One electron on the bare nuclei of C₂H₈Si (SMILES CC[SiH3])

The 11 nuclei of C₂H₈Si are fixed by this idealized Z-matrix, in bohr and degrees:
C1
C2 C1 2.9
Si3 C2 3.55 C1 116
H4 C1 2.05 C2 111 Si3 60
H5 C1 2.05 C2 110 Si3 180
H6 C1 2.05 C2 111 Si3 −60
H7 C2 2.05 C1 109 H4 −60
H8 C2 2.05 C1 109 H4 −175
H9 Si3 2.8 C2 110 C1 60
H10 Si3 2.8 C2 110 C1 180
H11 Si3 2.8 C2 110 C1 −60
One nonrelativistic electron in ℝ³ has H = −½Δ − Σ Zᵢ/rᵢ in atomic units. We enclose the deepest levels of this ion, C₂H₈Si³³⁺.

Bounds are rounded outwards (lower ones down, upper ones up). Percentages come from the printed numbers.

Near a nucleus Z, the other 10 attract by Φ + U₁ + U₂ + …, where the multipole Uₗ has the angular mean square (Mₗrˡ)²/(2l+1), so M₁ is the field. Its 1s level should be near e = −Z²/2 − Φ. Distances are shown rounded, but all sums use them unrounded.
Si3: Φ = 6/5.48 + 6/3.55 + 2×1/5.89 + 1/7.27 + 1/4.57 + 1/4.67 + 3×1/2.8 ≈ 4.766, so e ≈ −102.766. The fields, 0.48 from C2, 0.20 from C1, 0.13 from H9, 0.13 from H10 and 6 more, combine to M₁ = 0.676; M₂ = 0.137 and M₃ = 0.070.

Cutting space into disjoint balls and their exterior, with Neumann conditions, lowers every level. For a nucleus alone in a ball of radius d, the slopes of hydrogen's regular s and p solutions at Zd give floors, in units of Z²: Si (d = 1) has its first two levels above −0.501×196 and −0.127×196; C (d = 0.8) has no level under −0.509×36; H (d = 0.6) has no level under −2.557. In Si3's ball the others attract by at most Σ Z/(distance − 1) ≈ 6/4.48 + 6/2.55 + 2×1/4.89 + 1/6.27 + 1/3.57 + 1/3.67 + 3×1/1.8, which rounds up to 6.5. The exterior's potential is harmonic, so it is lowest on some ball's surface. For each ball, here are that attraction, the floors under its first two levels, and the floor under the potential on its surface.
ball | others | first | second | surface
C1 | 9.4 | −27.8 | – | −16.9
C2 | 11.2 | −29.6 | – | −18.7
Si3 | 6.5 | −104.7 | −31.4 | −20.5
H7 (the worst H) | 11.1 | −13.7 | – | −12.8
So at most one level lies under ρ = −31.4, set by Si3's second level, and the ground energy is at least −104.7, against −578 for the united atom. The balls tried give no ρ a full hartree above the 1s levels of C, so those aren't enclosed.

With that count, Temple's lower bound lies about σ²/(−31.4 − e) under the energy of a trial function with variance σ². A plain 1s has σ² ≈ M₁²/Z² + 9M₂²/2Z⁴ + 45M₃²/Z⁶. The factor 1 + Σ Uₗ(1/(lZ²) + r/((l+1)Z)), over l ≤ L, cancels those multipoles and gains about 9M₁²/4Z⁴ + 15M₂²/2Z⁶ + 525M₃²/8Z⁸.
Si3: σ² ≈ 0.676²/196 + 0.137²/8537 + 0.070²/167323 ≈ 0.0023, and with every remainder bounded it is at most 0.0024, costing 0.0024/71.4 = 3.4×10⁻⁵. Polarizing gains 2.7×10⁻⁵ + 1.9×10⁻⁸ + 2.2×10⁻¹⁰, and leaves σ² ≤ 2.4×10⁻⁶, 3.6×10⁻⁸, 5.4×10⁻⁹ for L = 1, 2, 3.

Temple's and Ritz's bounds take 0.1 s of interval arithmetic. The table has the level's enclosure without polarization, its widths before rounding as L grows, and the best enclosure.
level | near | L=0 | widths at L=1, 2, 3 | best | width/Φ
1 | Si3 | [−102.766336, −102.766302] | 3×10⁻⁸, 5×10⁻¹⁰, 8×10⁻¹¹ | [−102.766329482, −102.766329481] | 2×10⁻⁸%

To more digits Si3's e is in [−102.7663028, −102.7663027], so level 1 lies between 2.66×10⁻⁵ and 2.68×10⁻⁵ below it. The balls' −104.7 was 1.9% too low.